Relaxation rate of a facilitated spin chain with a softened constraint

In equilibrium the sites of an infinite chain independently hold 0 or 1, with probabilities 1/2 and 1/2. Site i is redrawn at rate 1 if at least one of the sets {i − 2, i − 1, i + 1}, {i − 2, i + 1, i + 2} and {i − 1, i + 1, i + 2} holds only 1's, and at rate 1/10 otherwise. Bound the generator's gap Δ.

All bounds are rounded outwards (lower ones down, upper ones up). The percentage width comes from the printed bounds, as does the percentage after “at least”, which is rounded down.

Minus the generator is H = Σhᵢ, where hᵢ = g(1 − average over site i), and the rate g depends on the context, which is written with a dot for that site. Comparison with independent sites gives Δ ≥ 1/10.

On 2 free sites (in parentheses) between fixed ones, the nonzero blocks of H are
00(00,01,10,11)00 (and 6 more with this spectrum): [[2,−1,−1,0], [−1,2,0,−1], [−1,0,2,−1], [0,−1,−1,2]]/20, eigenvalues 0, 1/10 (×2), 1/5
00(00,01,10,11)11 (and 3 more with this spectrum): [[2,−1,−1,0], [−1,2,0,−1], [−1,0,11,−10], [0,−1,−10,11]]/20, characteristic polynomial x(10x − 1)(200x² − 240x + 31), eigenvalues 0, 1/10, (12 − √82)/20, (12 + √82)/20
01(00,01,10,11)10 (and 2 more with this spectrum): [[2,−1,−1,0], [−1,11,0,−10], [−1,0,11,−10], [0,−10,−10,20]]/20, characteristic polynomial x(20x − 11)(20x² − 33x + 4), eigenvalues 0, (33 − √769)/40, 11/20, (33 + √769)/40
01(00,01,10,11)11 (and 1 more with this spectrum): [[11,−10,−1,0], [−10,20,0,−10], [−1,0,11,−10], [0,−10,−10,20]]/20, characteristic polynomial x(x − 1)(20x² − 42x + 13), eigenvalues 0, (21 − √181)/20, 1, (21 + √181)/20

On 3 free sites, the slowest blocks of H are
00(000,001,010,011,100,101,110,111)00 (and 1 more with this spectrum): [[3,−1,−1,0,−1,0,0,0], [−1,3,0,−1,0,−1,0,0], [−1,0,3,−1,0,0,−1,0], [0,−1,−1,3,0,0,0,−1], [−1,0,0,0,3,−1,−1,0], [0,−1,0,0,−1,3,0,−1], [0,0,−1,0,−1,0,3,−1], [0,0,0,−1,0,−1,−1,3]]/20, eigenvalues 0, 1/10 (×3), 1/5 (×3), 3/10
00(000,001,010,011,100,101,110,111)10 (and 2 more with this spectrum): [[3,−1,−1,0,−1,0,0,0], [−1,3,0,−1,0,−1,0,0], [−1,0,3,−1,0,0,−1,0], [0,−1,−1,3,0,0,0,−1], [−1,0,0,0,3,−1,−1,0], [0,−1,0,0,−1,12,0,−10], [0,0,−1,0,−1,0,12,−10], [0,0,0,−1,0,−10,−10,21]]/20, characteristic polynomial x(10x − 1)(5x − 1)(80x² − 60x + 7)(800x³ − 1560x² + 502x − 39), eigenvalues 0, 1/10, 0.119, (15 − √85)/40, 1/5, …

Upper bounds. A test function Σₓe^(ikx)uₓ gives Δ ≤ f/S, its Dirichlet form over its variance, per site. Below, [w] is 1 where the string w occurs and 0 elsewhere. For u = [000] at k = 0, f sums probability × rate × |change|² over one direction of each move that contributes: 00(1→0)00 1/32 × 1/20 × 9; 00(1→0)01 1/32 × 1/20 × 4; 00(1→0)1 1/16 × 1/20 × 1; 10(1→0)00 1/32 × 1/20 × 4; 10(1→0)01 1/32 × 1/20 × 1; 1(1→0)00 1/16 × 1/20 × 1. S is the Fourier sum of the covariances at all distances. The best few distinct bounds from each length of string, with k the best multiple of π/2 or π/3 for each u:
u | mean | covariance at distance 0, 1, … | k | S | f | Δ ≤
[0] | 1/2 | 1/4 | 0 | 1/4 | 13/160 | 13/40
[00] | 1/4 | 3/16, 1/16 | 0 | 5/16 | 33/640 | 33/200
[10] | 1/4 | 3/16, −1/16 | π | 5/16 | 51/640 | 51/200
[000] | 1/8 | 7/64, 3/64, 1/64 | 0 | 15/64 | 11/320 | 11/75
[001] | 1/8 | 7/64, −1/64, −1/64 | π/2 | 9/64 | 23/640 | 23/90
[0000] | 1/16 | 15/256, 7/256, 3/256, 1/256 | 0 | 37/256 | 33/1280 | 33/185
[00000] | 1/32 | 31/1024, 15/1024, 7/1024, 3/1024, … | 0 | 83/1024 | 89/5120 | 89/415
[000001] | 1/64 | 63/4096, −1/4096, −1/4096, −1/4096, … | 0 | 53/4096 | 13/4096 | 13/53
Optimizing u on 2, 3, 7, 9 sites (2, 4, 64, 256 parameters, 0.5 s) gives Δ ≤ 0.165, 0.1329, 0.12646, 0.12636 at k = 0.

Lower bounds. Let εₘ be the least nonzero level of m consecutive terms with the worst fixed boundary. Terms more than 2 apart commute, so their products are ≥ 0, and ‖h‖ ≤ 1. Squaring the block and adding its translates, as Knabe did, then gives Δ ≥ (mεₘ − 2²)/(m − 2), which no length below makes positive. More flexibly, a semidefinite program makes Σᵢⱼhᵢhⱼ/(m − |i − j|) − γΣhᵢ/m + Y⊗1 − 1⊗Y ≥ 0 on the block, where Y acts on the excited states of m − 1 terms, within each class of strings that they connect. Over all translates Y cancels and only distant products are missing, so H² ≥ γH and Δ ≥ γ.
m | largest matrix | εₘ ≥ | that boundary | unknowns in Y | γ | seconds
3 | 8 | 1/10 | 00…00 | 96 | 0.000579 | 0.07
4 | 16 | 1/10 | 00…00 | 448 | 0.1199 | 0.2
5 | 32 | 1/10 | 00…00 | 1920 | 0.1252 | 2
6 | 64 | 1/10 | 00…00 | 7936 | 0.12601 | 94
7 | 128 | 0.099999 | 00…00 | – | not run | 0.1
8 | 256 | 0.099999 | 00…00 | – | not run | 0.7

What mattered at m = 5. Each version of that inequality is limited by a worst block state (uncertified), whose products at distance 0, 1, … add up to about the best γ, in units of its energy. With Y = 0 it has 20, 64, 8, 6, 2% of its energy on successive terms, whereas Y forces equal shares.
version | % of its energy in the leading contexts | products by distance | γ
Y = 0 | 01·11: 22, 10·11: 11, 01·00: 10, 00·00: 9, the rest: 48 | 0.4233, −0.1600, −0.2280, 0.0450, 0.0067 | 0.0868
no products beyond distance 2 | 01·00: 10, 00·10: 9, 00·00: 9, 10·00: 9, the rest: 63 | 0.282, −0.061, −0.118 | 0.103
full | 00·00: 18, 10·00: 14, 00·01: 12, 01·00: 11, the rest: 45 | 0.144, −0.007, −0.020, 0.005, 0.003 | 0.1252

So 0.12601 ≤ Δ ≤ 0.12636, a width of 0.28% of the upper bound. The level ε₈ ≤ 0.100001, with 33, ≈0, ≈0, ≈0, ≈0, ≈0, ≈0, 67% of its energy on successive terms (averaged over its degenerate states), lies at least 20% below Δ: the ends put it inside the bulk gap.